Weighted clusters for the SU(3) Heisenberg model on a bond-depleted diamond lattice, J = (0.6, 0.2, 1)

SU(3) spins, each with three colours, sit on an infinite diamond lattice with 1/3 of its bonds removed. Its 3D cell has six sites (A1, A2, B1 to B4), and B2(0,1,1) is B2 shifted by (0,1,1) cells. Each cell's eight bonds form three symmetry classes:
class 1, J₁ = 0.6: A1–B1, A1–B4, A2–B2, A2–B3 (making three-site paths)
class 2, J₂ = 0.2: B1–B2(0,1,1), B3–B4(1,0,1) (making dimers)
class 3, J₃ = 1: A1–A2, A1–A2(−1,0,0) (making chains)
H = Σ J Pᵢⱼ counts each bond once. Pᵢⱼ swaps two sites' colours. Bound the ground-state energy per site, e.

Bounds are rounded outwards (lower ones down, upper ones up). Unless stated otherwise, gaps and percentages come from the printed numbers.

Let p₁, p₂, p₃ be the means of ⟨P⟩ over each class. Then e = 0.4 p₁ + (1/15)p₂ + (1/3)p₃. The contents of Young diagrams with at most three rows show p₂ ≥ −1 on a bond, 2p₁ + p₃ ≥ −2 on a three-arm star (A1, A2, B1, B4) and 2p₁ + 2p₃ ≥ −2 on a four-arm star (A1, A2, B1, B4, A2(−1,0,0)). Multiplying by 1/15, 1/15 and 2/15 and summing gives e ≥ −0.4667.

Any state bounds e from above. These repeat a unit along the given cell vectors, perhaps with commuting or disjoint gates on top, so that interval arithmetic can evaluate them on the infinite lattice.
optimized unit | repeated by | e ≤
six unentangled spins | (1,0,0) (0,1,0) (0,0,1) | 10⁻⁶
two 6-site clusters | (1,0,0) (0,1,1) (0,1,−1) | −0.3128
two 6-site clusters joined by two 3-site and three 2-site gates | (1,1,2) (1,0,0) (0,1,0) | −0.3421

For Anderson's cluster bound, spread one cell's total couplings, 2.4 for p₁, 0.4 for p₂ and 2 for p₃, over the matching terms in a cluster, to make an operator W. Averaged over its symmetry copies, ⟨W⟩ = 6e in the ground state, so e ≥ λ/6 for its lowest eigenvalue λ. The weights can be tuned, and other terms added with weights that cancel over equivalent places, since neither changes that average. These are four of 25 clusters tried with tuned weights, each the best trade-off of bound and simplicity in its size range, except III, picked as a weaker contrast:
I, A1 with its four neighbours and two further sites: A1, A2, A2(−1,0,0), B1, B4, B2(0,1,1), B3(−1,0,−1)
II, a class-3 bond with its six neighbours and one further site: A1, A2, A1(1,0,0), A2(−1,0,0), B1, B2, B3, B4, B1(0,−1,−1)
III, A1 with its four neighbours and four further sites: A1, A2, A2(−1,0,0), B1, B4, B2(0,1,1), B3(−1,0,−1), A2(−1,0,−1), A2(0,1,1)
IV, a class-3 bond with its six neighbours and three further sites: A1, A2, A1(1,0,0), A2(−1,0,0), B1, B2, B3, B4, B1(0,−1,−1), B1(1,0,0), B2(0,1,1)

The table has certified lower bounds on e, with the number of free weights in brackets. The gap is from a row's best bound to the best trial state's energy, relative to 0.6088, that state's depth below the infinite-temperature energy 4/15.
cluster | sites | bonds by class | equal weights | tuned weights | added pair terms | added three-site terms | gap | seconds
I | 7 | 2+2+2 | −0.4129 | none free | none free | none free | 12% | 0.1
II | 9 | 4+1+3 | −0.4637 | −0.4078 (5) | −0.3969 (20) | −0.3924 (64) | 8.3% | 3
III | 9 | 4+2+2 | −0.5692 | −0.4129 (1) | −0.4064 (2) | −0.4061 (4) | 11% | 1
IV | 11 | 5+2+3 | −0.4584 | −0.4003 (7) | −0.3941 (34) | not run | 8.5% | 17
On II, tuned weights close 46% of the gap from −0.4637, added pair terms 9.0% and added three-site terms 3.7%.

Number the sites of IV from 1 to 11. Each row's terms share its weight evenly.
for | terms | equal weight | mean in a ground state of that W | tuned weight
p₁ | 1–5 | 0.48 | −0.180 | 0.72
p₁ | 1–8 | 0.48 | −0.755 | 0.45
p₁ | 2–6 | 0.48 | −0.424 | 0.72
p₁ | 2–7 | 0.48 | −0.601 | 0.49
p₁ | 3–10 | 0.48 | −0.879 | 0.02
p₂ | 5–11 | 0.2 | −0.910 | 0.2
p₂ | 6–9 | 0.2 | −0.830 | 0.2
p₃ | 1–2 | 2/3 | −0.094 | 1.14
p₃ | 1–4 | 2/3 | −0.891 | 0.41
p₃ | 2–3 | 2/3 | −0.575 | 0.45
Equal weights let p₁ be −0.879 on 3–10 but −0.180 on the equivalent 1–5. Tuning gives these two terms the weights 0.020 and 0.72, and both means become −0.565 in a mixture of the tuned W's lowest states. For the Young diagrams [5,3,3], [4,4,3], [5,4,2], [6,3,2], [7,2,2], W's lowest levels are −2.4021, −2.4017, −2.3940, −2.3927, −2.3548, and no other sector goes below the least of them. With these rounded weights, interval Cholesky factorization proves W ≥ −2.4021, so e ≥ −0.4004. The table's −0.4003 comes from a separate certificate, with the weights tuned to seven decimals.

That optimum still tells apart operators that the lattice makes equivalent. Added terms equalize the sets (a), (b) and (c) in turn, each the best of up to four tried, using 14 of the 27 further free weights.
set | added terms | mean just before its turn | weight
(a) | P on 1–6 | 0.402 | 0.015
(a) | P on 1–7 | 0.419 | 0.05
(a) | P on 2–5 | 0.355 | 0.022
(a) | P on 2–8 | 0.403 | 0.052
(a) | P on 2–10 | 0.346 | 0.033
(a) | P on 3–6 | 0.365 | −0.039
(a) | P on 3–7 | −0.180 | −0.048
(a) | P on 4–5 | 0.399 | −0.039
(a) | P on 4–8 | −0.420 | −0.046
(b) | P on 1–10 | 0.379 | 0.011
(b) | P on 3–5 | 0.255 | −0.014
(b) | P on 3–8 | 0.415 | 0.009
(b) | P on 4–6 | 0.239 | −0.019
(b) | P on 4–7 | 0.395 | 0.013
(c) | P on 5–6 | 0.325 | −0.023
(c) | P on 6–10 | 0.380 | 0.001
(c) | P on 7–8 | 0.430 | 0.022
The ten earlier weights are now 0.654, 0.526, 0.674, 0.539, 0.007, 0.197, 0.203, 1.021, 0.482, 0.497. With this rounding, W ≥ −2.3656, so e ≥ −0.3943, a gain of 0.0061. With unrounded weights, the three steps bring 90%, 5% and 5% of the gain. The table's −0.3941 comes from a separate certificate, with all 34 free weights tuned to seven decimals.

The best lower bound is the table's entry for II with added three-site terms, whose certificate isn't printed. So −0.3924 ≤ e ≤ −0.3421, which is 0.3421 to 0.3924 below the unentangled state's 0.
uncertified mean | optimum of cluster II | best trial state | difference × coefficient in e
p₁ | −0.6100 | −0.8404 | −0.0922
p₂ | −0.6505 | 0.3333 | 0.0656
p₃ | −0.3150 | −0.0846 | 0.0768
The last column adds up to 0.0502, which differs from cluster II's gap of 0.0503 owing to rounding.

Retuning cluster II, without added terms, at other values of J₂ gives these bounds, beside its uncertified means:
J₂ | e ≥ | p₁ | p₂ | p₃
−0.4 | −0.4825 | −0.66 | 0.87 | −0.30
−0.2 | −0.4264 | −0.71 | 0.80 | −0.26
0 | −0.3806 | −0.79 | 0.30 | −0.20
0.4 | −0.4648 | −0.51 | −0.88 | −0.43
0.6 | −0.5251 | −0.47 | −0.92 | −0.45
1 | −0.6507 | −0.43 | −0.96 | −0.48
Used as a trial state at another J₂, the original ground state has energy e + ((1/3)p₂)(J₂ − 0.2), which can't be below that row's bound. Since e ≤ −0.3421, J₂ = 0 gives p₂ ≤ (−0.3806 + 0.3421)/(−1/15) ≤ 0.578.